Power iteration with two-sided bounds for atoms coupled to cavities on two tetrahedra that share an edge

The bonds ⟨ij⟩ are 1–2, 1–3, 1–4, 2–3, 2–4, 3–4, 3–5, 3–6, 4–5, 4–6, 5–6. N bosonic excitations hop by −Σ t(bᵢ†bⱼ + bⱼ†bᵢ). On sites 1, 2, 5 and 6 a two-level atom holds at most one, at energy δ, and elsewhere a cavity holds any number, at energy 0. Enclose the lowest eigenvalue E₀ for
  (a) N = 3; t = 1; δ = 2
  (b) N = 3; t = 1; δ = −4
  (c) N = 3; t = 2 on 3–4 and 1 elsewhere; δ = −1

Bounds are rounded outwards (lower ones down, upper ones up). Percentages come from the rounded numbers as printed.

(a) Use the symmetric wavefunction ψ of the N positions, labelled by the sites' occupations. A hop from a site with n bosons then carries a factor n. No off-diagonal element is positive, so by Perron–Frobenius some ground state is nonnegative and has every symmetry. Up to the site permutations (1 5 2 6), (1 2) and (3 4), the amplitudes (with their weights) are ψ₁ on 111000 (24), ψ₂ on 110010 (24), ψ₃ on 102000 (24), ψ₄ on 101100 (24), ψ₅ on 101010 (48), ψ₆ on 003000 (2), ψ₇ on 002100 (6). The weight w counts the configurations that share an amplitude, times N!/Π nᵢ!. H is symmetric for the squared norm Σ wψ², and ⟨H⟩ = Σ wψ(Hψ)/Σ wψ². On the amplitudes, H acts as
  (Hψ)₁ = 3ψ₁ − 2ψ₂ − 2ψ₃ − 2ψ₄
  (Hψ)₂ = −2ψ₁ + 5ψ₂ − 4ψ₅
  (Hψ)₃ = −2ψ₁ + ψ₃ − 2ψ₄ − 4ψ₅ − ψ₆ − ψ₇
  (Hψ)₄ = −2ψ₁ − 2ψ₃ + ψ₄ − 4ψ₅ − 2ψ₇
  (Hψ)₅ = −2ψ₂ − 2ψ₃ − 2ψ₄ + ψ₅
  (Hψ)₆ = −12ψ₃ − 3ψ₇
  (Hψ)₇ = −4ψ₃ − 8ψ₄ − ψ₆ − 2ψ₇

For any positive ψ, E₀ lies between the least and the greatest ratio Hψ/ψ (Collatz–Wielandt), taken entry by entry. A well-chosen constant minus H amplifies the ground state, at least for the first few steps. Apply 2 − H repeatedly, removing common factors. Each row gives valid bounds, rounded outwards, with the first entry that sets each, and the best are kept:
ψ | Hψ | least ratio | greatest ratio
(1, 1, 1, 1, 1, 1, 1) | (−3, −1, −9, −9, −5, −15, −15) | −15.0000 (ψ₆) | −1.0000 (ψ₂)
(5, 3, 11, 11, 7, 17, 17) | (−35, −23, −83, −83, −43, −183, −183) | −10.7648 (ψ₆) | −6.1428 (ψ₅)
(45, 29, 105, 105, 57, 217, 217) | (−343, −173, −857, −857, −421, −1911, −1911) | −8.8065 (ψ₆) | −5.9655 (ψ₂)
The last ψ has ⟨H⟩ = −9279480/1130648 ≤ −8.2072.

Hence −8.8065 ≤ E₀ ≤ −8.2072, a gap of 7.3% of the trial energy's depth below the best unsymmetrized configuration (at 0). Numerically (uncertified) E₀ ≈ −8.2545, so the lower bound has 92% of the slack.

(b) Now
  (Hψ)₁ = −9ψ₁ − 2ψ₂ − 2ψ₃ − 2ψ₄
  (Hψ)₂ = −2ψ₁ − 13ψ₂ − 4ψ₅
  (Hψ)₃ = −2ψ₁ − 5ψ₃ − 2ψ₄ − 4ψ₅ − ψ₆ − ψ₇
  (Hψ)₄ = −2ψ₁ − 2ψ₃ − 5ψ₄ − 4ψ₅ − 2ψ₇
  (Hψ)₅ = −2ψ₂ − 2ψ₃ − 2ψ₄ − 11ψ₅
  (Hψ)₆ = −12ψ₃ − 3ψ₇
  (Hψ)₇ = −4ψ₃ − 8ψ₄ − ψ₆ − 2ψ₇

Apply −8 − H repeatedly:
ψ | Hψ | least ratio | greatest ratio
(1, 1, 1, 1, 1, 1, 1) | (−15, −19, −15, −15, −17, −15, −15) | −19.0000 (ψ₂) | −15.0000 (ψ₁)
(7, 11, 7, 7, 9, 7, 7) | (−113, −193, −113, −113, −149, −105, −105) | −17.5455 (ψ₂) | −15.0000 (ψ₆)
(57, 105, 57, 57, 77, 49, 49) | (−951, −1787, −919, −919, −1285, −831, −831) | −17.0191 (ψ₂) | −16.1228 (ψ₃)
(495, 947, 463, 463, 669, 439, 439) | (−8201, −15977, −7785, −7785, −11105, −6873, −6873) | −16.8712 (ψ₂) | −15.6560 (ψ₆)
The last ψ has ⟨H⟩ = −1014308712/60718424 ≤ −16.7051.

Hence −16.8712 ≤ E₀ ≤ −16.7051, a gap of 3.5% of the trial energy's depth below the best unsymmetrized configuration (at −12). Numerically E₀ ≈ −16.7097, so the lower bound has 97% of the slack.

(c) Now
  (Hψ)₁ = −4ψ₁ − 2ψ₂ − 2ψ₃ − 2ψ₄
  (Hψ)₂ = −2ψ₁ − 4ψ₂ − 4ψ₅
  (Hψ)₃ = −2ψ₁ − 2ψ₃ − 4ψ₄ − 4ψ₅ − ψ₆ − ψ₇
  (Hψ)₄ = −2ψ₁ − 4ψ₃ − 2ψ₄ − 4ψ₅ − 2ψ₇
  (Hψ)₅ = −2ψ₂ − 2ψ₃ − 2ψ₄ − 6ψ₅
  (Hψ)₆ = −12ψ₃ − 6ψ₇
  (Hψ)₇ = −4ψ₃ − 8ψ₄ − 2ψ₆ − 4ψ₇

Apply −5 − H repeatedly:
ψ | Hψ | least ratio | greatest ratio
(1, 1, 1, 1, 1, 1, 1) | (−10, −10, −14, −14, −12, −18, −18) | −18.0000 (ψ₆) | −10.0000 (ψ₁)
(5, 5, 9, 9, 7, 13, 13) | (−66, −58, −118, −118, −88, −186, −186) | −14.3077 (ψ₆) | −11.6000 (ψ₂)
(41, 33, 73, 73, 53, 121, 121) | (−522, −426, −974, −974, −676, −1602, −1602) | −13.3425 (ψ₃) | −12.7317 (ψ₁)
(317, 261, 609, 609, 411, 997, 997) | (−4226, −3322, −7926, −7926, −5424, −13290, −13290) | −13.3313 (ψ₁) | −12.7279 (ψ₂)
The last ψ has ⟨H⟩ = −497658960/37909208 ≤ −13.1276.

Hence −13.3313 ≤ E₀ ≤ −13.1276, a gap of 2.0% of the trial energy's depth below the best unsymmetrized configuration (at −3). Numerically E₀ ≈ −13.1297, so the lower bound has 99% of the slack.